Raising a lower bound a few operators at a time: the π electrons of the molecule CC1=NCC=C1

The molecule C₅H₇N (SMILES CC1=NCC=C1, with its heavy atoms numbered from the left). Bond lengths in Å: C2–N 1.28; C5–C6 1.34. We keep 4 electrons in 4 localized RHF/6-31G orbitals, and freeze the other 40. Filled in the mean field: 1 = π(C2–N), 2 = π(C5–C6). Empty: 3 = π*(C5–C6), 4 = π*(C2–N).

Let a_p and b_p remove an up and a down electron from orbital p, and E_pq = a_p†a_q + b_p†b_q. Then H = Σ h_pq E_pq + ½ Σ (pq|rs) (E_pq E_rs − δ_qr E_ps) is defined by these rounded integrals, with h_pq = h_qp and (pq|rs) = (qp|rs) = (rs|pq). Any others are set to zero. That can drop small repulsion integrals, apart from their mean field, which we add to h. With that and the rounding, this H is only a model of the active space. Energies are in millihartree.
h11 = −1400, h22 = −1326, h33 = −988, h44 = −1039, h12 = −72, h13 = −8, h14 = 1, h23 = 45, h24 = −22, h34 = 44
(11|11) = 490, (11|22) = 246, (11|33) = 245, (11|44) = 485, (22|22) = 438, (22|33) = 450, (22|44) = 267, (33|33) = 490, (33|44) = 262, (44|44) = 520
(12|12) = 10, (13|13) = 13, (14|14) = 146, (23|23) = 131, (24|24) = 20, (34|34) = 14
(11|12) = 11, (11|13) = 41, (11|14) = −51, (11|23) = −15, (11|24) = 42, (11|34) = −15, (22|12) = −5, (22|13) = −27, (22|14) = 28, (22|23) = −12, (22|24) = −38, (22|34) = 20, (33|12) = −11, (33|13) = −33, (33|14) = 20, (33|23) = 12, (33|24) = −42, (33|34) = 17, (44|12) = 21, (44|13) = 38, (44|23) = −31, (44|24) = 46, (44|34) = −3
(12|13) = 3, (12|14) = 25, (12|23) = −21, (12|24) = 7, (12|34) = 6, (13|14) = −15, (13|23) = −13, (13|24) = 11, (13|34) = −3, (14|23) = −14, (14|24) = 4, (14|34) = 28, (23|24) = 4, (23|34) = −30, (24|34) = −6

E₀ is the lowest energy of this finite-basis H for N↑ = 2 up and N↓ = 2 down electrons. Write u_p = a_p†a_p and d_p = b_p†b_p for the occupations. ⟨H⟩ is linear in the moments, the expectation values of normal-ordered products, which make up the reduced density matrices (RDMs). As H is real, we can take the state to be real, so that a product and its adjoint have the same moment. We also average every state over exchanging up and down, so that ⟨d1⟩ = ⟨u1⟩ and so on. Minimizing ⟨H⟩ over all values of the moments that meet a chosen set of necessary conditions is a semidefinite program, and gives a lower bound (the variational 2-RDM method, or bootstrap).

The N-representability conditions that we impose are:
- Sum rules: ⟨(N↑ − 2)X⟩ = ⟨(N↓ − 2)X⟩ = 0, where X is 1, a_p†a_q or b_p†b_q.
- Box bounds: a product of occupations has a moment between 0 and 1, and any other moment is within ±0.5.
- ⟨A†A⟩ ≥ 0 for each single operator A that is a product of one or two creators or annihilators.
- The square O†O has ⟨O†O⟩ ≥ 0 for every real combination O of the operators in a chosen basis, so that their moment matrix ⟨A†B⟩ is positive semidefinite. It has a block for each way of changing N↑ and N↓, up to exchanging them: a†a (with b†b and 1), a†b, aa, ba, a†a†, a†b†, a and a†. Complete blocks give the P (pair), Q (hole pair) and G (particle–hole) conditions.

This H is small enough to diagonalize, so we do that first. To make a trial state, we take the main kets of the exact lowest state, and optimize and round their amplitudes. This trial state, which we don't normalize, gives an upper bound. In its kets, pq creates the singlet pair a_p†b_q† + a_q†b_p†, and pp creates a_p†b_p†.
ψ = 200|11 22⟩ − 37|11 33⟩ − 36|22 44⟩ − 7|12 33⟩ + 7|22 34⟩ + 7|33 44⟩ − 6|13 24⟩ + 4|14 22⟩ − 3|11 24⟩ − 3|22 33⟩ + 2|11 23⟩ − 2|11 44⟩ + 2|24 33⟩
Its energy is U ≈ −3614.932, and its correlation energy, counted from its first ket, is 55. The orbitals hold 1.93, 1.93, 0.08 and 0.07 electrons, each rounded separately. By the gap we mean U minus the lower bound, and by a gain or loss a rise or fall of the lower bound. We also solve with complete blocks beforehand, and use that bound and E₀ to judge our progress and decide when to stop.

We start with an empty basis. The bound is then −6554.

At each step we look for single operators or small groups that would rule out the current minimizer, and shortlist them, mainly by cheap estimates that use ψ. We try each candidate by solving again, and keep the one that raises the bound most per operator. Those that we show or work through are picked afterwards: the winner, and a sample that favours large gains and violations. Choices are made before rounding, and ties or very near ties are broken arbitrarily. Gains, losses and computed bounds follow from the rounded gaps, so a very small gain or loss shows as zero. Moments, matrix entries, weights and other diagnostics are each rounded from unrounded values, so they can disagree in the last digits, or show as zero when small. Numbers are computed in floating point unless they are called proved. Proved bounds are rounded outwards, and the windows between them come from the printed numbers, as do percentages. By the minimizer we mean the optimal moments, taken near their analytic centre if they aren't unique.

The dual solution is a certificate: it writes ⟨H⟩ as the bound plus nonnegative terms, such as weighted squares. A term's slack is its value in ψ, so the slacks add up to the gap and show where the bound, or ψ, falls short. In a tight certificate, an operator's square can therefore have a large weight only if the operator nearly annihilates ψ. A certificate's split into squares isn't unique, so squares that we quote in different places can come from different splits.

Step 1. The gap is 2939. We try 22 candidates, and show 5.
Terms with most slack, taking at most one from each block: 292(0.5 + ⟨a1†b4†b1a4⟩) has 146; 262(0.5 + ⟨a2†b3†b2a3⟩) has 131; 205(0.5 − ⟨d3a2†a4⟩) has 103.
The off-diagonal moments that lower the minimizer's energy most, relative to ψ, are ⟨a1†b4†b1a4⟩ = −0.5 (0.00 in ψ; coefficient 292 in ⟨H⟩, counting every term with this moment), ⟨a1†a2⟩ = 0.5 (0.01 in ψ; coefficient −288 in ⟨H⟩), ⟨a2†b3†b2a3⟩ = −0.5 (0.00 in ψ; coefficient 262 in ⟨H⟩) and ⟨d1a1†a4⟩ = 0.5 (0.02 in ψ; coefficient −204 in ⟨H⟩).
Gains from some candidates: a2†a3 and b2†b3 → 131; a1†b1 and a4†b4 → 146; a1†b1†, a1†b3†, a1†b4† and a4†b1† → 532; a1†b1†, a1†b4† and a4†b1† → 318; a3†b1† and a4†b1† → 48.
A larger group can help where its members can't. So when progress is slow, we may also add many of a block's operators at once, and repeatedly drop those that the certificate needs least. Of the groups along the way that are small enough for one step (never over 14) and keep over 15% of the gain that the pruning starts with, we take the one that gains most per operator. Blocks that are hardly violated or lack fewer than four operators are left out. A dash means that the operators added gain too little to be worth pruning, or that pruning left no such group.
block | lowest eigenvalue if complete | missing operators | gain from all | group left by pruning | its gain | per operator
a†a | −5.8 | 33 | 2930 | 1, a1†a3, a1†a4, a2†a3, a2†a4, u3, a3†a4, b1†b4, d2, b3†b2, d3, b4†b1 | 1877 | 156
a†b | −2.6 | 16 | 2352 | a1†b1, a1†b2, a1†b3, a1†b4, a2†b1, a2†b2, a2†b3, a2†b4, a3†b3, a3†b4, a4†b1, a4†b3, a4†b4 | 2232 | 172
aa | −1.2 | 6 | 449 | a2a1, a3a1, a4a1, a3a2, a4a2, a4a3 | 449 | 75
ba | −3.3 | 16 | 2468 | b1a1, b4a1, b1a2, b2a2, b3a2, b4a2, b1a3, b2a3, b3a3, b4a3, b1a4, b4a4 | 2306 | 192
a†a† | −1.2 | 6 | 449 | a1†a2†, a1†a3†, a1†a4†, a2†a3†, a2†a4†, a3†a4† | 449 | 75
a†b† | −3.8 | 16 | 2454 | a1†b1†, a1†b4†, a2†b1†, a2†b2†, a2†b3†, a2†b4†, a3†b1†, a3†b2†, a3†b3†, a3†b4†, a4†b1†, a4†b3†, a4†b4† | 2372 | 182
a | −0.59 | 4 | 118 | – | – | –
a† | −0.59 | 4 | 108 | – | – | –
We keep b1a1, b4a1, b1a2, b2a2, b3a2, b4a2, b1a3, b2a3, b3a3, b4a3, b1a4 and b4a4.

Step 2. The gap is 633. We try 22 candidates, and show 11.
Terms with most slack: the square of b4a2 + 0.86 b1a2 + 0.63 b1a4 − 0.51 b3a2 + … with weight 103 has 102; 116(0.5 − ⟨u3a2†a4⟩) has 58.
(a) The minimizer has ⟨a1†b2†b4a3⟩ = −0.5 (−0.03 in ψ; coefficient 44 in ⟨H⟩), ⟨a1†b2†b4a2⟩ = −0.5 (0.00 in ψ; coefficient 28 in ⟨H⟩), ⟨u1d2⟩ = 0.87, ⟨u2d4⟩ = 0.10, ⟨u3d4⟩ = 0.04 and ⟨d4a2†a3⟩ = −0.05. For O = b4a3 + 0.9 b4a2 + 0.8 b2a1,
⟨O†O⟩ = ⟨u3d4⟩ + 0.81⟨u2d4⟩ + 0.64⟨u1d2⟩ + 1.8⟨d4a2†a3⟩ + 1.6⟨a1†b2†b4a3⟩ + 1.44⟨a1†b2†b4a2⟩ = 0.04 + 0.08 + 0.56 − 0.09 − 0.80 − 0.72 = −0.93, against 0.58 in ψ.
Adding b2a1 would constrain ⟨d2a1†a2⟩, ⟨a1†b2†b4a3⟩, ⟨a1†b2†b4a2⟩, ⟨a1†b2†b1a2⟩ and 2 more, whose box-bound terms have slack 21 + 21 + 14 + 10 + 13 = 79. It gains 76.
(b) The minimizer has ⟨u1a2†a4⟩ = −0.47 (−0.01 in ψ; coefficient 68 in ⟨H⟩), ⟨u1⟩ = 0.90, ⟨u2⟩ = 0.89, ⟨u4⟩ = 0.10, ⟨u1u2⟩ = 0.79, ⟨u1u4⟩ = 0 and ⟨a2†a4⟩ = 0.03. For O = a1†a2† + a1†a4†,
⟨O†O⟩ = [1 − ⟨u1⟩ − ⟨u2⟩ + ⟨u1u2⟩] + [1 − ⟨u1⟩ − ⟨u4⟩ + ⟨u1u4⟩] + 2[⟨u1a2†a4⟩ − ⟨a2†a4⟩] = 0.00 + 0.00 − 1.00 = −1.00, against 0.01 in ψ.
Adding a1†a2† and a1†a4† gains 57.
(c) The minimizer has ⟨a2†b4†b3a4⟩ = 0.5 (0.00 in ψ; coefficient −24 in ⟨H⟩). For O = b4a3 − 0.9 b2a4,
⟨O†O⟩ = ⟨u3d4⟩ + 0.81⟨u2d4⟩ − 1.8⟨a2†b4†b3a4⟩ = 0.04 + 0.08 − 0.90 = −0.78, against 0.031 in ψ.
Adding b2a4 would constrain ⟨a2†b4†b2a4⟩, ⟨a1†b2†b4a2⟩, ⟨a2†b4†b3a4⟩ and ⟨a1†b3†b4a2⟩, whose box-bound terms have slack 20 + 14 + 12 + 12 = 58. It gains 60.
Gains from other candidates: a2†a4 and u3 → 45; b1†b4 and b2†b3 → 31; b2†b4 and d3 → 45; a3a2 and a4a3 → 57; b2a1, b3a1 and b2a4 → 148; b3a1 → 41; b3a4 → 63; a1†a4† and a2†a4† → 29.
We keep b2a1, which takes a pair from π(C2–N) and π(C5–C6). The new certificate has b2a1 in the square of b2a3 − 0.86 b4a1 − 0.62 b1a4 − 0.46 b4a3 − 0.45 b2a1 + …, with weight 107, and its cross terms with b2a1 supply all of the coefficient 44 of ⟨a1†b2†b4a3⟩ in ⟨H⟩.

Step 3. The gap is 557. We try 22 candidates, and show 12.
(a) The minimizer has ⟨u3a1†a2⟩ = 0.5 (0.01 in ψ; coefficient 8 in ⟨H⟩), ⟨u1u3⟩ = 0.11 and ⟨u2u3⟩ = 0. For O = a3a2 − 0.9 a3a1,
⟨O†O⟩ = ⟨u2u3⟩ + 0.81⟨u1u3⟩ − 1.8⟨u3a1†a2⟩ = 0.00 + 0.09 − 0.90 = −0.81, against 0.018 in ψ.
Adding a3a1 and a3a2 would constrain ⟨u3a1†a2⟩, whose box-bound term has slack 30. They gain 30.
(b) The minimizer has ⟨a2†b4†b3a4⟩ = 0.5 (0.00 in ψ; coefficient −24 in ⟨H⟩), ⟨u2d4⟩ = 0.09 and ⟨u3d4⟩ = 0.03. For O = b4a3 − 0.9 b2a4,
⟨O†O⟩ = ⟨u3d4⟩ + 0.81⟨u2d4⟩ − 1.8⟨a2†b4†b3a4⟩ = 0.03 + 0.07 − 0.90 = −0.80, against 0.031 in ψ.
Adding b2a4 would constrain ⟨a2†b4†b2a4⟩, ⟨a2†b4†b3a4⟩ and ⟨a1†b3†b4a2⟩, whose box-bound terms have slack 20 + 12 + 12 = 44. It gains 50.
(c) The minimizer has ⟨a1†b3†b4a3⟩ = 0.5 (0.00 in ψ; coefficient −12 in ⟨H⟩) and ⟨u1d3⟩ = 0.10. For O = b4a3 − 0.9 b3a1,
⟨O†O⟩ = ⟨u3d4⟩ + 0.81⟨u1d3⟩ − 1.8⟨a1†b3†b4a3⟩ = 0.03 + 0.08 − 0.90 = −0.79, against 0.032 in ψ.
Adding b3a1 would constrain ⟨a1†b3†b1a3⟩, ⟨a1†b3†b4a2⟩ and ⟨a1†b3†b4a3⟩, whose box-bound terms have slack 13 + 12 + 6 = 31. It gains 36.
Gains from other candidates: b1†b2 and b1†b4 → 46; b2†b3 and b4†b3 → 44; b2†b4 and d3 → 46; a3a1, a3a2 and a4a3 → 91; a4a1 and a4a3 → 32; a3a2 and a4a3 → 58; b3a1, b2a4 and b3a4 → 86; a1†a2† and a1†a4† → 58; a1†a2†, a1†a4† and a2†a4† → 91.
We keep b2a4, which takes a pair from π(C5–C6) and π*(C2–N). The new certificate has b2a4 in the square of b2a4 + 0.32 b4a4 − 0.29 b2a2 + 0.13 b4a2 + …, with weight 153, and its cross terms with b2a4 supply all of the coefficient 40 of ⟨a2†b4†b2a4⟩ in ⟨H⟩.

Step 4. The gap is 507. We try 23 candidates, and show 12.
(a) The minimizer has ⟨u1a2†a4⟩ = −0.49 (−0.01 in ψ; coefficient 68 in ⟨H⟩), ⟨u1⟩ = 0.91, ⟨u2⟩ = 0.90, ⟨u4⟩ = 0.09, ⟨u1u2⟩ = 0.81, ⟨u1u4⟩ = 0 and ⟨a2†a4⟩ = 0.01. For O = a1†a2† + a1†a4†,
⟨O†O⟩ = [1 − ⟨u1⟩ − ⟨u2⟩ + ⟨u1u2⟩] + [1 − ⟨u1⟩ − ⟨u4⟩ + ⟨u1u4⟩] + 2[⟨u1a2†a4⟩ − ⟨a2†a4⟩] = 0.00 + 0.00 − 1.00 = −1.00, against 0.01 in ψ.
Adding a1†a2† and a1†a4† gains 58.
(b) The minimizer has ⟨u3a2†a4⟩ = 0.5 (0.00 in ψ; coefficient −48 in ⟨H⟩), ⟨u3a1†a4⟩ = −0.5 (0.00 in ψ; coefficient 92 in ⟨H⟩), ⟨u3a1†a2⟩ = 0.5 (0.01 in ψ; coefficient 8 in ⟨H⟩), ⟨u1u3⟩ = 0.10, ⟨u2u3⟩ = 0 and ⟨u3u4⟩ = 0. For O = a3a2 + a4a3 − 0.9 a3a1,
⟨O†O⟩ = ⟨u2u3⟩ + ⟨u3u4⟩ + 0.81⟨u1u3⟩ − 2⟨u3a2†a4⟩ − 1.8⟨u3a1†a2⟩ + 1.8⟨u3a1†a4⟩ = 0.00 + 0.00 + 0.08 − 1.00 − 0.90 − 0.90 = −2.72, against 0.02 in ψ.
Adding a3a1, a3a2 and a4a3 would constrain ⟨u3a2†a4⟩, ⟨u3a1†a2⟩ and ⟨u3a1†a4⟩, whose box-bound terms have slack 58 + 30 + 4 = 92. They gain 91.
Gains from other candidates: a1†a3, a4†a3 and b1†b3 → 21; a1†a4 and a2†a3 → 32; a2†a4 and u3 → 47; b2†b4 and d3 → 47; a3a2 and a4a3 → 58; b3a1 → 22; b3a4 → 21; a1†a2†, a1†a4† and a2†a4† → 91; a1†a4† and a2†a4† → 29; a1†b4† and a2†b4† → 50.
We keep a3a1, a3a2 and a4a3. The new certificate has a3a1 in the square of a3a2 − 0.2 a3a1 + 0.13 a4a3, with weight 150.

In tables, O combines the new operators, and perhaps some already in the basis, so that its square has a negative average at the minimizer.

Step 5. The gap is 416. We try 22 candidates, and show 9.
Terms with most slack: the square of b2a2 − 0.97 b4a2 − 0.9 b2a4 − 0.85 b1a2 + … with weight 28 has 71; 100(0.5 + ⟨a1†a2†a4a3⟩) has 47.
Off the diagonal, the energy is lowered most by ⟨a1†a2⟩ = 0.50 (0.01 in ψ; coefficient −288 in ⟨H⟩), ⟨u4a2†a3⟩ = 0.48 (0.00 in ψ; coefficient −100 in ⟨H⟩) and ⟨a1†a2†a4a3⟩ = −0.5 (−0.03 in ψ; coefficient 100 in ⟨H⟩).
The minimizer has ⟨u1a3†a4⟩ = 0.45 (0.00 in ψ; coefficient 0 in ⟨H⟩), ⟨u3⟩ = 0.10, ⟨u4⟩ = 0.09, ⟨u1u3⟩ = 0.05, ⟨u1u4⟩ = 0 and ⟨a3†a4⟩ = −0.05. For O = a1†a3 + a1†a4,
⟨O†O⟩ = [⟨u3⟩ − ⟨u1u3⟩] + [⟨u4⟩ − ⟨u1u4⟩] + 2[⟨a3†a4⟩ − ⟨u1a3†a4⟩] = 0.05 + 0.09 − 1.00 = −0.86, against 0.026 in ψ.
Adding a1†a3 and a1†a4 gains 26.
Other candidates:
add | O | ⟨O†O⟩ | in ψ | gain
b1†b4, b2†b3 | b1†b4 − b2†b3 | −0.82 | 0.066 | 32
b2†b1, b3†b4 | b2†b1 + b3†b4 | −0.91 | 0.064 | 33
a4a1 | a4a1 − a3a2 | −1.0 | 0.01 | 69
a4a1, a4a2 | a4a1 − a3a2 − a4a2 | −2.9 | 0.02 | 171
a4a2 | a3a2 + a4a2 | −1.0 | 0.02 | 76
b3a1 | b4a3 − 0.9 b3a1 | −0.79 | 0.032 | 22
a1†a3†, a1†a4†, a2†a3† | a1†a3† − a1†a4† + a2†a3† | −2.9 | 0.02 | 91
a1†a3†, a2†a4† | a1†a3† + a2†a4† | −0.91 | 0.062 | 33
We keep a4a1 and a4a2.

Step 6. The gap is 245.0. We try 22 candidates, and show 11.
(a) The minimizer has ⟨a1†b3†b4a3⟩ = 0.5 (0.00 in ψ; coefficient −12 in ⟨H⟩), ⟨u1d3⟩ = 0.11 and ⟨u3d4⟩ = 0.03. For O = b4a3 − 0.9 b3a1,
⟨O†O⟩ = ⟨u3d4⟩ + 0.81⟨u1d3⟩ − 1.8⟨a1†b3†b4a3⟩ = 0.03 + 0.09 − 0.90 = −0.78, against 0.032 in ψ.
Adding b3a1 gains 21.7.
(b) The minimizer has ⟨a1†a2†a4a3⟩ = −0.5 (−0.03 in ψ; coefficient 100 in ⟨H⟩), ⟨u1u2⟩ = 0.79 and ⟨u3u4⟩ = 0.00. For O = a4a3 + 0.5 a2a1,
⟨O†O⟩ = ⟨u3u4⟩ + 0.25⟨u1u2⟩ + ⟨a1†a2†a4a3⟩ = 0.00 + 0.20 − 0.50 = −0.30, against 0.21 in ψ.
Adding a2a1 gains 40.7.
(c) The minimizer has ⟨u1⟩ = 0.89, ⟨u4⟩ = 0.10, ⟨u1u3⟩ = 0.09 and ⟨u2u4⟩ = 0.10. For O = b2†b4 + 0.5 b3†b1,
⟨O†O⟩ = [⟨u4⟩ − ⟨u2u4⟩] + 0.25[⟨u1⟩ − ⟨u1u3⟩] + ⟨a1†a2†a4a3⟩ = 0.00 + 0.20 − 0.50 = −0.30, against 0.21 in ψ.
Adding b2†b4 and b3†b1 gains 32.8.
Gains from other candidates: a1†a3 and a4†a2 → 31.0; a3†b3 and a4†b4 → 12.3; b3a4 → 20.3; a1†a2† and a3†a4† → 36.3; a1†b1†, a1†b2† and a2†b1† → 4.0; a1†b1†, a1†b3† and a3†b1† → 39.5; a1†b1† and a2†b2† → 11.8; a1†b2†, a2†b1† and a2†b2† → 4.5.
We keep a2a1, which takes a pair from π(C2–N) and π(C5–C6).

If a square averages to −v at the minimizer, forcing it up to zero should raise the bound by about kv²/2, where k is its stiffness. A new operator often gains more than that, since it allows other squares too. One extra solve gives the stiffness of every square: 1/k = gᵀ(∇²Φ)⁻¹g, where g is the gradient of that average with respect to the independent moments, and Φ = −μ Σ log det is the interior-point solver's barrier, summed over the blocks and scalar inequalities, at the central path's point with μ = gap/200. These estimates can be a poor guide, so we leave them out at steps where box bounds account for much of the gap.

Step 7. The gap is 204.3. We try 22 candidates, and show 9.
Terms with most slack: the square of b2a4 + 0.89 b4a2 − 0.77 b2a2 + 0.74 b1a3 + … with weight 53 has 57; 28(0.5 + ⟨a3†b4†b3a4⟩) has 14.
Off the diagonal, the energy is lowered most by ⟨d1a1†a3⟩ = −0.27 (0.00 in ψ; coefficient 164 in ⟨H⟩), ⟨d2a2†a4⟩ = 0.16 (−0.01 in ψ; coefficient −152 in ⟨H⟩), ⟨d1a1†a4⟩ = 0.12 (0.02 in ψ; coefficient −204 in ⟨H⟩) and ⟨d1a2†a4⟩ = −0.13 (−0.01 in ψ; coefficient 168 in ⟨H⟩).
add | lowest eigenvector of the enlarged matrix | eigenvalue −v | eigenvector's square in ψ | k | kv²/2 | gain
a1†a3, b1†b3 | 0.7 a1†a3 + 0.7 b1†b3 | −0.45 | 0.007 | 610 | 62 | 11.5
a3†a4, b3†b4 | 0.7 a3†a4 + 0.7 b3†b4 | −0.44 | 0.034 | 660 | 64 | 12.1
a1†b4, a3†b3, a4†b4 | 0.7 a3†b3 − 0.5 a4†b4 + 0.5 a1†b4 | −0.66 | 0.010 | 260 | 57 | 18.6
a3†b3, a4†b4 | 0.7 a3†b3 − 0.7 a4†b4 | −0.45 | 0.004 | 640 | 65 | 12.5
b3a1 | 0.7 b3a1 + 0.5 b1a3 − 0.5 b4a3 + 0.2 b1a1 + … | −0.72 | 0.061 | 250 | 65 | 21.1
b3a4 | 0.7 b3a4 + 0.5 b4a3 − 0.5 b1a3 − 0.1 b1a1 + … | −0.68 | 0.016 | 260 | 60 | 19.8
a1†b1†, a1†b2†, a2†b1† | 0.6 a1†b1† + 0.6 a1†b2† + 0.6 a2†b1† | −0.71 | 0.013 | 29 | 7.3 | 4.4
a1†b3†, a2†b2†, a3†b1† | 0.6 a1†b3† + 0.6 a3†b1† − 0.5 a2†b2† | −0.55 | 0.034 | 270 | 41 | 21.3
a1†b3†, a3†b1† | 0.7 a1†b3† + 0.7 a3†b1† | −0.39 | 0.035 | 550 | 42 | 10.1
We keep b3a1, which takes a pair from π(C2–N) and π*(C5–C6).

Step 8. The gap is 183.2. We try 22 candidates, and show 10.
Slack in each block or other part of the certificate, leaving out any that rounds to zero: box bounds 27, single operators 11, aa 17, ba 128.
add | eigenvector | −v | in ψ | k | kv²/2 | gain
a3†a4, b3†b4 | 0.7 a3†a4 + 0.7 b3†b4 | −0.44 | 0.034 | 720 | 70 | 12.3
a1†b1, a1†b3 | 0.8 a1†b3 − 0.6 a1†b1 | −0.14 | 0.003 | 1500 | 15 | 15.2
a1†b2, a2†b1 | 0.7 a2†b1 − 0.7 a1†b2 | −0.47 | 0.038 | 190 | 21 | 14.0
a2†b1, a2†b3 | 0.7 a2†b1 + 0.7 a2†b3 | −0.17 | 0.034 | 1900 | 27 | 27.2
a3†b3, a4†b4 | 0.7 a3†b3 − 0.7 a4†b4 | −0.45 | 0.004 | 710 | 72 | 12.7
b3a4 | 0.7 b4a3 + 0.7 b3a4 − 0.06 b2a2 − 0.05 b1a1 + … | −0.49 | 0.008 | 780 | 94 | 13.9
a1†b1†, a2†b2† | 0.7 a1†b1† + 0.7 a2†b2† | −0.50 | 0.038 | 180 | 23 | 14.5
a1†b1†, a4†b1† | 0.7 a1†b1† − 0.7 a4†b1† | −0.12 | 0.017 | 1400 | 10 | 13.6
a1†b2†, a3†b2† | 0.7 a3†b2† − 0.7 a1†b2† | −0.17 | 0.003 | 1900 | 27 | 23.5
a2†b1†, a2†b3† | 0.7 a2†b3† − 0.7 a2†b1† | −0.17 | 0.003 | 1900 | 27 | 23.5
We keep b3a4, which takes a pair from π*(C5–C6) and π*(C2–N). Since b3a4 takes an electron from the nearly empty π*(C2–N), it nearly annihilates ψ, and its square averages to only 0.0032 there. The new certificate has b3a4 in the square of b3a4 − 0.29 b3a2 − 0.19 b2a3 + 0.18 b4a1 + …, with weight 159.

Step 9. The gap is 169.3. We try 22 candidates, and show 11.
(a) The minimizer has ⟨d2a1†a3⟩ = 0.14 (0.00 in ψ; coefficient −108 in ⟨H⟩), ⟨a1†a3⟩ = −0.07 (0.00 in ψ; coefficient −32 in ⟨H⟩), ⟨u1⟩ = 0.90, ⟨u2⟩ = 0.91, ⟨u3⟩ = 0.09, ⟨u1d2⟩ = 0.88 and ⟨u2d3⟩ = 0.02. For O = a2†b3† − 0.9 a2†b1†,
⟨O†O⟩ = [1 − ⟨u2⟩ − ⟨u3⟩ + ⟨u2d3⟩] + 0.81[1 − ⟨u1⟩ − ⟨u2⟩ + ⟨u1d2⟩] − 1.8[⟨d2a1†a3⟩ − ⟨a1†a3⟩] = 0.02 + 0.06 − 0.38 = −0.30, against 0.005 in ψ.
Adding a2†b1† and a2†b3† would give the enlarged matrix the lowest eigenvalue −0.17, whose eigenvector's square has stiffness 1900, which suggests a gain of 27. They gain 23.1.
(b) The minimizer has ⟨a1†b4†b2a2⟩ = −0.12 (0.00 in ψ; coefficient 28 in ⟨H⟩), ⟨u4⟩ = 0.10 and ⟨u2d4⟩ = 0.10. For O = a2†b4 − 0.9 a1†b2,
⟨O†O⟩ = [⟨u4⟩ − ⟨u2d4⟩] + 0.81[⟨u2⟩ − ⟨u1d2⟩] + 1.8⟨a1†b4†b2a2⟩ = 0.00 + 0.02 − 0.22 = −0.20, against 0.029 in ψ.
Adding a1†b2 and a2†b4 would give eigenvalue −0.11 and stiffness 1600, so we expect 10. They gain 9.6.
(c) The minimizer has ⟨a1†b1†b2a2⟩ = −0.5 (0.00 in ψ; coefficient 20 in ⟨H⟩). For A = a1†b1† and B = a2†b2†,
⟨A†A⟩ = 1 − 2⟨u1⟩ + ⟨u1d1⟩ = 0
⟨A†B⟩ = ⟨a1†b1†b2a2⟩ = −0.5, ⟨B†B⟩ = 1 − 2⟨u2⟩ + ⟨u2d2⟩ = 0
So O = A + B has ⟨O†O⟩ = −1.0, against 0.08 in ψ.
Adding a1†b1† and a2†b2† would give eigenvalue −0.50 and stiffness 220, so we expect 28. They gain 14.5.
Gains from other candidates: a1†a2 and b2†b1 → 12.3; a1†b1, a1†b2 and a2†b2 → 6.7; a2†b1 and a2†b3 → 27.0; a1†b1† and a1†b4† → 13.8; a1†b2†, a2†b1† and a2†b2† → 6.9; a1†b2† and a3†b2† → 23.1; a1†b4† and a2†b2† → 10.4; a2†b2† and a4†b1† → 10.4.
We keep a2†b1 and a2†b3. The new certificate has a2†b3 in the square of a2†b1 + 0.54 a2†b3, with weight 218.

Step 10. The gap is 142.3. We try 22 candidates, and show 6.
Off the diagonal, the energy is lowered most by ⟨d2a2†a4⟩ = 0.15 (−0.01 in ψ; coefficient −152 in ⟨H⟩), ⟨a1†a2†a4a3⟩ = −0.26 (−0.03 in ψ; coefficient 100 in ⟨H⟩) and ⟨d1a1†a4⟩ = 0.13 (0.02 in ψ; coefficient −204 in ⟨H⟩).
add | eigenvector | −v | in ψ | k | kv²/2 | gain
a1†b1, a2†b2 | 0.6 a2†b2 − 0.6 a1†b1 + 0.5 a2†b1 + … | −0.67 | 0.020 | 27 | 6.1 | 9.8
a1†b2 | 0.7 a1†b2 − 0.7 a2†b1 + 0.04 a2†b3 | −0.49 | 0.038 | 73 | 8.8 | 8.5
a2†b4 | 0.7 a2†b4 − 0.7 a2†b1 − 0.1 a2†b3 | −0.10 | 0.016 | 1700 | 8.5 | 8.7
a1†b1†, a1†b4† | 0.7 a1†b1† − 0.7 a1†b4† | −0.18 | 0.015 | 1100 | 18 | 14.0
a1†b1†, a2†b2† | 0.7 a1†b1† + 0.7 a2†b2† | −0.50 | 0.038 | 72 | 9.0 | 8.3
a1†b1†, a4†b1† | 0.7 a1†b1† − 0.7 a4†b1† | −0.18 | 0.015 | 1100 | 18 | 14.0
We keep a2†b4, which moves an electron from π*(C2–N) to π(C5–C6) and flips its spin. Since a2†b4 takes an electron from the nearly empty π*(C2–N), it nearly annihilates ψ, and its square averages to only 0.0012 there. The new certificate has a2†b4 in the square of a2†b4 − 0.68 a2†b1 − 0.05 a2†b3, with weight 100.

Step 11. The gap is 133.6. We try 22 candidates, and show 11.
Slack by part: box bounds 8, single operators 4, a†b 11, aa 18, ba 93.
(a) The minimizer has ⟨a1†b1†b2a2⟩ = −0.5 (0.00 in ψ; coefficient 20 in ⟨H⟩), ⟨u1⟩ = 0.90, ⟨u2⟩ = 0.88 and ⟨u1u2⟩ = 0.87. For O = a1†a2 + b2†b1,
⟨O†O⟩ = [⟨u2⟩ − ⟨u1u2⟩] + [⟨u1⟩ − ⟨u1u2⟩] + 2⟨a1†b1†b2a2⟩ = 0.01 + 0.03 − 1.00 = −0.96, against 0.08 in ψ.
Adding a1†a2 and b2†b1 would give eigenvalue −0.48 and stiffness 75, so we expect 8.6. They gain 8.1.
(b) The minimizer has ⟨d2a1†a2⟩ = 0.37 (0.00 in ψ; coefficient −20 in ⟨H⟩), ⟨u1d2⟩ = 0.87, ⟨u2d2⟩ = 0.80 and ⟨a1†a2⟩ = 0.01. For O = a2†b1 + 0.9 a2†b2,
⟨O†O⟩ = [⟨u1⟩ − ⟨u1d2⟩] + 0.81[⟨u2⟩ − ⟨u2d2⟩] + 1.8[⟨a1†a2⟩ − ⟨d2a1†a2⟩] = 0.03 + 0.06 − 0.65 = −0.56, against 0.046 in ψ.
Adding a2†b2 would give eigenvalue −0.35 and stiffness 140, so we expect 8.6. It gains 22.1.
Gains from other candidates: a2†a1 and b1†b2 → 8.1; a1†b1 and a2†b2 → 27.3; a1†b2 → 11.7; a3†b4 → 2.0; a4†b1 → 6.3; a4†b2 → 3.9; a4†b4 → 2.1; a1†b1† and a4†b4† → 4.3; a2†b1† and a4†b1† → 15.2.
We keep a2†b2, which flips the spin in π(C5–C6).

Step 12. The gap is 111.5. We try 22 candidates, and show 10.
Terms with most slack: the square of b4a4 + 0.58 b1a1 + 0.43 b4a2 + 0.43 b2a4 + … with weight 152 has 30; the square of a4a3 − 0.72 a3a2 − 0.51 a4a2 + 0.36 a2a1 + … with weight 117 has 14.
(a) The minimizer has ⟨a2†a4⟩ = 0.111 (−0.01 in ψ; coefficient −88 in ⟨H⟩), ⟨u4⟩ = 0.10 (0.03 in ψ), ⟨u1⟩ = 0.904, ⟨u2⟩ = 0.85, ⟨u1d2⟩ = 0.85, ⟨u1d4⟩ = 0.01 and ⟨d1a2†a4⟩ = −0.021. For O = a4†b1† + 0.7 a2†b1†,
⟨O†O⟩ = [1 − ⟨u1⟩ − ⟨u4⟩ + ⟨u1d4⟩] + 0.49[1 − ⟨u1⟩ − ⟨u2⟩ + ⟨u1d2⟩] + 1.4[⟨d1a2†a4⟩ − ⟨a2†a4⟩] = 0.006 + 0.047 − 0.185 = −0.132, against 0.005 in ψ.
Adding a2†b1† and a4†b1† would give eigenvalue −0.092 and stiffness 1400, so we expect 5.9. They gain 10.7.
(b) The minimizer has ⟨a1†b1†b4a2⟩ = −0.24 (0.00 in ψ; coefficient 100 in ⟨H⟩). For O = a2†b1 − 0.9 a1†b4,
⟨O†O⟩ = [⟨u1⟩ − ⟨u1d2⟩] + 0.81[⟨u4⟩ − ⟨u1d4⟩] + 1.8⟨a1†b1†b4a2⟩ = 0.05 + 0.07 − 0.43 = −0.31, against 0.052 in ψ.
Adding a1†b4 would give eigenvalue −0.16 and stiffness 830, so we expect 11. It gains 11.1.
Gains from other candidates: a1†a4 and b2†b1 → 6.7; a2†a1 and b1†b4 → 6.7; a1†b1 → 5.2; a1†b2 → 8.3; a4†b4 → 9.5; a1†b1† and a2†b2† → 4.6; a1†b1† and a2†b4† → 11.7; a1†b1† and a4†b2† → 11.7.
We keep a1†b4, which moves an electron from π*(C2–N) to π(C2–N) and flips its spin.

Step 13. The gap is 100.4. We try 22 candidates, and show 11.
(a) The minimizer has ⟨a1†b1†b2a2⟩ = 0.10 (0.00 in ψ; coefficient 20 in ⟨H⟩), ⟨a1†b3†b2a2⟩ = 0.11 (0.00 in ψ; coefficient −84 in ⟨H⟩), ⟨u2⟩ = 0.85 (0.96 in ψ), ⟨u1⟩ = 0.90, ⟨u3⟩ = 0.14, ⟨u1d2⟩ = 0.85, ⟨u2d3⟩ = 0.01, ⟨a1†a3⟩ = −0.10 and ⟨d2a1†a3⟩ = −0.02. For O = a1†b2 + 0.8 a2†b1 + 0.6 a2†b3,
⟨O†O⟩ = [⟨u2⟩ − ⟨u1d2⟩] + 0.64[⟨u1⟩ − ⟨u1d2⟩] + 0.36[⟨u3⟩ − ⟨u2d3⟩] − 1.6⟨a1†b1†b2a2⟩ − 1.2⟨a1†b3†b2a2⟩ + 0.96[⟨a1†a3⟩ − ⟨d2a1†a3⟩] = 0.00 + 0.03 + 0.05 − 0.16 − 0.13 − 0.08 = −0.29, against 0.061 in ψ.
Adding a1†b2 would give eigenvalue −0.18 and stiffness 74, so we expect 1.2. It gains 10.1.
(b) The minimizer has ⟨a1†b2†b1a2⟩ = −0.5 (0.00 in ψ; coefficient 20 in ⟨H⟩) and ⟨u1u2⟩ = 0.80. For O = a1†a2 + b1†b2,
⟨O†O⟩ = 2[⟨u2⟩ − ⟨u1u2⟩] + 2⟨a1†b2†b1a2⟩ = 0.10 − 1.00 = −0.90, against 0.072 in ψ.
Adding a1†a2 and b1†b2 would give eigenvalue −0.45 and stiffness 32, so we expect 3.2. They gain 3.8.
Gains from other candidates: a1†b1 → 6.3; a1†b3 → 6.2; a3†b1 → 3.1; a3†b3 → 0.5; a4†b3 → 0.4; a4†b4 → 1.2; a1†b1† and a1†b4† → 8.2; a1†b1† and a4†b4† → 10.2; a1†b2† and a2†b1† → 3.4.
We keep a1†b2, which moves an electron from π(C5–C6) to π(C2–N) and flips its spin.

Step 14. The gap is 90.3. We try 22 candidates, and show 9.
(a) The minimizer has ⟨u1d1⟩ = 0.799 (0.96 in ψ), ⟨u1⟩ = 0.899, ⟨u4⟩ = 0.11, ⟨u4d4⟩ = 0.08 and ⟨a1†b1†b4a4⟩ = −0.24. For O = a1†b1† + 0.3 a4†b4†,
⟨O†O⟩ = [1 − 2⟨u1⟩ + ⟨u1d1⟩] + 0.09[1 − 2⟨u4⟩ + ⟨u4d4⟩] + 0.6⟨a1†b1†b4a4⟩ = 0.001 + 0.077 − 0.144 = −0.066, against 0.017 in ψ.
Adding a1†b1† and a4†b4† would give eigenvalue −0.062 and stiffness 5600, so we expect 11. They gain 7.7.
(b) The minimizer has ⟨a1†b2†b1a2⟩ = −0.5 (0.00 in ψ; coefficient 20 in ⟨H⟩), ⟨u2⟩ = 0.83 and ⟨u2d2⟩ = 0.77. For O = a1†b1 − a2†b2,
⟨O†O⟩ = [⟨u1⟩ − ⟨u1d1⟩] + [⟨u2⟩ − ⟨u2d2⟩] + 2⟨a1†b2†b1a2⟩ = 0.10 + 0.06 − 1.00 = −0.84, against 0.009 in ψ.
Adding a1†b1 would give eigenvalue −0.49 and stiffness 130, so we expect 16. It gains 14.4.
Gains from other candidates: a1†a2 and b1†b2 → 6.6; a1†b3 → 5.5; a4†b2 → 1.5; a4†b3 → 2.2; a1†b1† and a1†b4† → 10.5; a1†b2† and a2†b1† → 5.8; a2†b1† and a2†b3† → 3.0.
We keep a1†b1, which flips the spin in π(C2–N).

Step 15. The gap is 75.9. We try 23 candidates, and show 8.
Slack by part: single operators 1, a†b 17, aa 18, ba 40.
(a) The minimizer has ⟨a1†b3†b1a3⟩ = 0.130 (0.00 in ψ; coefficient 26 in ⟨H⟩), ⟨u3d3⟩ = 0.11 (0.04 in ψ), ⟨u1⟩ = 0.90, ⟨u3⟩ = 0.15 and ⟨u1d1⟩ = 0.81. For O = a3†b3 + 0.8 a1†b1,
⟨O†O⟩ = [⟨u3⟩ − ⟨u3d3⟩] + 0.64[⟨u1⟩ − ⟨u1d1⟩] − 1.6⟨a1†b3†b1a3⟩ = 0.040 + 0.058 − 0.208 = −0.110, against 0.002 in ψ.
Adding a3†b3 would give eigenvalue −0.080 and stiffness 230, so we expect 0.7. It gains 1.4.
(b) The minimizer has ⟨d1a1†a3⟩ = −0.22 (0.00 in ψ; coefficient 164 in ⟨H⟩), ⟨u1d3⟩ = 0.15 (0.03 in ψ) and ⟨a1†a3⟩ = −0.06. For O = a1†b3 − 0.8 a1†b1,
⟨O†O⟩ = [⟨u3⟩ − ⟨u1d3⟩] + 0.64[⟨u1⟩ − ⟨u1d1⟩] − 1.6[⟨a1†a3⟩ − ⟨d1a1†a3⟩] = 0.000 + 0.058 − 0.256 = −0.198, against 0.006 in ψ.
Adding a1†b3 would give eigenvalue −0.14 and stiffness 840, so we expect 8.2. It gains 13.6.
(c) The minimizer has ⟨u1d1⟩ = 0.812 (0.96 in ψ), ⟨a1†b1†b4a4⟩ = −0.25 (−0.17 in ψ; coefficient 292 in ⟨H⟩), ⟨u1⟩ = 0.902, ⟨u4⟩ = 0.10 and ⟨u4d4⟩ = 0.09. For O = a1†b1† + 0.3 a4†b4†,
⟨O†O⟩ = [1 − 2⟨u1⟩ + ⟨u1d1⟩] + 0.09[1 − 2⟨u4⟩ + ⟨u4d4⟩] + 0.6⟨a1†b1†b4a4⟩ = 0.008 + 0.080 − 0.150 = −0.062, against 0.017 in ψ.
Adding a1†b1† and a4†b4† would give eigenvalue −0.059 and stiffness 5700, so we expect 10. They gain 8.6.
Gains from other candidates: a1†a3 and b1†b3 → 0.4; a3†b1 → 4.4; a4†b1 → 2.9; a1†b1† and a1†b3† → 6.9; a1†b1† and a1†b4† → 7.7.
We keep a1†b3, which moves an electron from π*(C5–C6) to π(C2–N) and flips its spin. The new certificate has a1†b3 in the square of a1†b3 − 0.37 a1†b1 + 0.35 a2†b4 + 0.19 a2†b2 + …, with weight 181, and its cross terms with a1†b3 supply 133 of the coefficient 164 of ⟨d1a1†a3⟩ in ⟨H⟩.

Step 16. The gap is 62.3. We try 23 candidates.
Terms with most slack: the square of b4a4 + 0.44 b3a3 + 0.38 b1a1 + 0.18 b2a2 + … with weight 328 has 14; the square of a4a3 − 0.32 a4a2 + 0.28 a2a1 − 0.19 a3a1 + … with weight 165 has 11; the square of a1†b2 − 0.48 a1†b4 − 0.43 a1†b1 − 0.26 a2†b1 + … with weight 215 has 9.
Off the diagonal, the energy is lowered most by ⟨a1†b1†b4a4⟩ = −0.28 (−0.17 in ψ; coefficient 292 in ⟨H⟩), ⟨a2†b2†b3a3⟩ = −0.27 (−0.18 in ψ; coefficient 262 in ⟨H⟩), ⟨a1†a2†a4a3⟩ = −0.24 (−0.03 in ψ; coefficient 100 in ⟨H⟩) and ⟨d2a2†a4⟩ = 0.03 (−0.01 in ψ; coefficient −152 in ⟨H⟩).
As a check, we then solve for each operator not yet in block a†b, with these gains: a3†b1 → 1.3; a3†b2 → 2.2; a3†b3 → 1.7; a3†b4 → 2.7; a4†b1 → 4.3; a4†b2 → 1.4; a4†b3 → 3.7; a4†b4 → 1.6.
The best of these is also the best of our candidates. We keep a4†b1, which moves an electron from π(C2–N) to π*(C2–N) and flips its spin. To see why a1†b4 and a4†b1 go together, note that a1†b4|22 44⟩ = −a4†b1|11 22⟩. These kets have amplitudes −36 and 200 in ψ, so they cancel in a1†b4 − 0.18 a4†b1. Its square averages to 0.0021 in ψ, against 0.033 for a1†b4 alone. The new certificate has a4†b1 in the square of a1†b2 − 0.84 a1†b4 − 0.46 a1†b1 + 0.21 a4†b1 + …, with weight 124, and its cross terms with a4†b1 supply 44 of the coefficient 292 of ⟨a1†b1†b4a4⟩ in ⟨H⟩.

Steps 17 to 22, showing only what we keep:
step | gap | add | O | ⟨O†O⟩ | in ψ | gain
17 | 58.0 | a4†b3 | a1†b2 + 0.6 a4†b3 | −0.063 | 0.058 | 4.0
18 | 54.0 | a1†b1†, a2†b2†, a3†b3†, a4†b4† | a2†b2† + 0.8 a1†b1† + 0.3 a3†b3† + 0.2 a4†b4† | −0.12 | 0.014 | 11.3
19 | 42.7 | a1†b3†, a1†b4† | a1†b1† − 0.9 a1†b4† + 0.5 a1†b3† + 0.2 a4†b4† | −0.074 | 0.0079 | 6.0
20 | 36.7 | a3†b1 | a2†b4 − 0.7 a1†b1 + 0.2 a3†b1 | −0.028 | 0.040 | 3.8
21 | 32.9 | a2†a3, a4†a1, b1†b4, b3†b2 | a2†a3 − b1†b4 − 0.4 a4†a1 + 0.4 b3†b2 | −0.33 | 0.073 | 10.9
22 | 21.96 | b2†b3 | b1†b4 − 0.9 b2†b3 + 0.3 a4†a1 | −0.064 | 0.042 | 6.21

With 44 operators added, the bound is −3630.68 and the gap is 15.75. We stop here to keep the program small.

To judge what completing one block would gain, we can add up kv²/2 over the negative eigenvectors that it would have at the last minimizer:
block | lowest eigenvalue | Σ kv²/2 | gain
a†a | −0.10 | 8.2 | 11.41
a†b | −0.040 | 4.6 | 4.33
a†a† | 0 | 0 | 0.00
a†b† | −0.063 | 4.7 | 7.26
Completing every block, which gives all of P, Q and G, would leave a gap of 2.268. Adding the T1 and T2 conditions as well, ⟨O†O + OO†⟩ ≥ 0 for every cubic O, would leave 0.272.

To see which of the first 18 choices still matter, we take each out of the final basis in turn:
operators | gain when added | loss if removed now
b1a1, b4a1, b1a2, b2a2, b3a2, b4a2, b1a3, b2a3, b3a3, b4a3, b1a4, b4a4 | 2306 | 686
b2a1 | 76 | 0.00
b2a4 | 50 | 19.8
a3a1, a3a2, a4a3 | 91 | 102.0
a4a1, a4a2 | 171 | 54.6
a2a1 | 40.7 | 0.43
b3a1 | 21.1 | 13.38
b3a4 | 13.9 | 13.47
a2†b1, a2†b3 | 27.0 | 11.00
a2†b4 | 8.7 | 11.67
a2†b2 | 22.1 | 22.7
a1†b4 | 11.1 | 9.00
a1†b2 | 10.1 | 7.25
a1†b1 | 14.4 | 13.77
a1†b3 | 13.6 | 2.74
a4†b1 | 4.3 | 2.91
a4†b3 | 4.0 | 0.85
a1†b1†, a2†b2†, a3†b3†, a4†b4† | 11.3 | 20.4

The sum-of-squares certificate for the conditions that we chose, rounded to rational numbers and verified in exact arithmetic, proves E₀ ≥ −3630.69. These are some of its main squares:
weight | operator | slack
342 | b3a3 + 0.21 b2a2 − 0.09 b4a2 − 0.09 b2a4 + … | 0.3
231 | b4a4 + 0.22 b1a1 + 0.18 b4a2 + 0.18 b2a4 + … | 0.7
225 | a1†b1† − 0.55 a1†b4† + 0.36 a1†b3† + 0.2 a4†b4† + … | 1.2
192 | a2†b2† + 0.35 a1†b4† − 0.29 a1†b3† + 0.21 a3†b3† + … | 0.5
96 | b1†b4 − 0.82 a2†a3 − 0.59 b2†b3 + 0.29 a4†a1 + … | 2.3
92 | a1†b4 − 0.71 a1†b2 − 0.42 a2†b1 − 0.33 a2†b2 + … | 2.5
Note that b3a3|11 33⟩ = b2a2|11 22⟩. These kets have amplitudes −37 and 200 in ψ, so they cancel in b3a3 + 0.18 b2a2. Its square averages to 0.0028 in ψ, against 0.036 for b3a3 alone.

With the trial state, we have proved −3630.69 ≤ E₀ ≤ −3614.93, a window of 15.76, or 29% of ψ's correlation energy. Our earlier diagonalization gave E₀ ≈ −3615.20, so the lower bound is off by 15.49 and the upper by 0.27.